²⁶Al in the d5/2–s1/2–d3/2 shell model with a contact force

²⁶Al is modelled as five protons and five neutrons outside an inert ¹⁶O core, in the finite basis of the orbits 0d5/2, 1s1/2 and 0d3/2 at ε = 0, 0.9 and 5.1 MeV. They interact only through the contact force −C b³ δ(r₁ − r₂), for oscillator orbitals of length b, with C = 80 MeV for pairs of isospin 0 and 50 MeV for isospin 1. Bound the ground-state energy E, the lowest of 69,784 levels.

Bounds are rounded outwards (lower ones down, upper ones up). Gaps come from the printed numbers.

Diagonal elements of the interaction V, in MeV:
d5/2–d5/2, J = 0…5: −2.50, −2.17, −0.57, −1.22, −0.24, −1.90
d5/2–s1/2, J = 2, 3: −0.63, −1.59 (T = 0) and −0.60, 0 (T = 1)
d5/2–d3/2, J = 1…4: −4.80, −1.90, −0.99, −1.90 (T = 0) and 0, −0.29, 0, −0.95 (T = 1)
s1/2–s1/2, J = 0, 1: −2.03, −3.25
s1/2–d3/2, J = 1, 2: −1.59, −0.95 (T = 0) and 0, −0.40 (T = 1)
d3/2–d3/2, J = 0…3: −1.67, −1.60, −0.33, −1.60
Between J = 0 pairs in d5/2, s1/2, d3/2, V ≈ [−2.50, −0.86, −2.04; −0.86, −2.03, −0.70; −2.04, −0.70, −1.67].

Average over all determinants of protons (d5/2)⁵, neutrons (d5/2)⁵. Pair counts times means of the unrounded V, isospin 0 then 1, are (175/12)·(−1.714) + (365/12)·(−0.500) for d5/2–d5/2. With Σε = 0, this centroid gives E ≤ −40.20.

H is the sum over 45 pairs of V + (ε₁ + ε₂)/9, whose lowest eigenvalues, with their (J, T), are at least −7.022 (1, 0), −4.279 (0, 1), −2.790 (3, 0) and −2.448 (2, 0). So E ≥ 45·(−7.022) ≥ −315.99. By Yang's bound one pair state holds at most 10·16/(2·24) = 10/3 pairs, so filling the multiplets gives E ≥ 10·(−7.022) + 10·(−4.279) + (70/3)·(−2.790) + (5/3)·(−2.448) ≥ −182.19.

Minimizing ⟨H⟩ over two-body density matrices that obey necessary conditions gives a lower bound. Coupled to good angular momentum, the matrix has 63 entries. D, Q and G require ⟨O†O⟩ ≥ 0 for O = aa, a†a† and a†a, and T1 and T2 require ⟨O†O + OO†⟩ ≥ 0 for a†a†a† and a†a†a, in blocks labelled by the rank and isospin of O. Where a row's optimum clearly violates a block not yet imposed, one is named.
conditions | blocks, largest size | E ≥ | gap | violated eigenvalue | time
D | 10, 5 | −315.96 | 3037% | G(0, 1): −3.3 | 20 ms
DQ | 20, 5 | −315.96 | 3037% | G(0, 1): −3.3 | 30 ms
DG | 22, 8 | −59.81 | 123% | T2(5/2, 1/2): −0.23 | 50 ms
DQG | 32, 8 | −59.81 | 123% | T2(5/2, 1/2): −0.23 | 70 ms
+T1 | 45, 22 | −58.17 | 104% | T2(3/2, 1/2): −0.12 | 0.2 s
+T2 | 60, 66 | −54.35 | 61% | – | 1 s
From above, Hartree–Fock (0.2 s) gives −42.65 and diagonalization (69,784 states, 7 s) gives −48.99. So −54.35 ≤ E ≤ −48.99 MeV, with the lower bound from the +T2 row, whose own certificate isn't printed. Gaps to that upper bound are shares of 8.79 MeV, the trial state's gain below the centroid.

In the trial state, the DQG certificate's squares make up its gap of 10.82 MeV (G 79%, D 21%). Of its 12 G blocks, these matter most. Listed, from unrounded values, are the lowest eigenvalue at the DQ optimum, the MeV lost if the block is dropped, its squares' value in the trial state, and the main transitions in its leading square.
block | eigenvalue | loss | value | transitions
(0, 1) | −3.34 | 25 | 0.16 | 51% d5/2→d5/2, 39% d3/2→d3/2, 10% s1/2→s1/2
(1, 0) | −3.34 | 12 | 0.85 | 41% d3/2→d3/2, 37% d3/2→d5/2, 14% d5/2→d5/2
(1, 1) | −0.83 | 8.6 | 3.67 | 46% d3/2→d5/2, 21% d5/2→d5/2, 14% s1/2→s1/2
(2, 1) | −3.33 | 4.3 | 0.99 | 33% d3/2→d5/2, 24% d5/2→d5/2, 16% d3/2→s1/2
(3, 0) | −3.33 | 4.0 | 0.72 | 48% d3/2→d5/2, 28% d5/2→d5/2, 19% d3/2→d3/2
(2, 0) | −3.33 | 2.0 | 0.52 | 47% d3/2→s1/2, 23% d5/2→s1/2, 21% s1/2→d5/2
(3, 1) | −0.90 | 1.1 | 1.64 | 33% d5/2→d5/2, 25% d3/2→d5/2, 20% d5/2→s1/2

The orbits' occupations (uncertified), and the number of pairs in the fullest J = 0 isotriplet, with I the total spin:
optimum | d5/2 | s1/2 | d3/2 | pairs | ⟨I²⟩
DQ | 5.20 | 1.66 | 3.13 | <0.001 | −378.2
DQG | 6.11 | 2.29 | 1.60 | 1.99 | 0.1
+T1 | 6.23 | 2.09 | 1.68 | 2.02 | 0.1
+T2 | 6.40 | 2.30 | 1.30 | 1.85 | 1.5
Hartree–Fock | 6.32 | 3.31 | 0.37 | 2.10 | 19.4
diagonalization | 6.02 | 2.41 | 1.57 | 1.65 | 2.0

With ⟨H⟩ ≤ −48.99 added, the last rung proves that the lowest state has, on average, 3.97 to 9.59 nucleons in d5/2, 0.00 to 4.00 in s1/2 and 0.04 to 3.28 in d3/2. So d5/2 holds at least 0.41 fewer than the 10 of simple filling.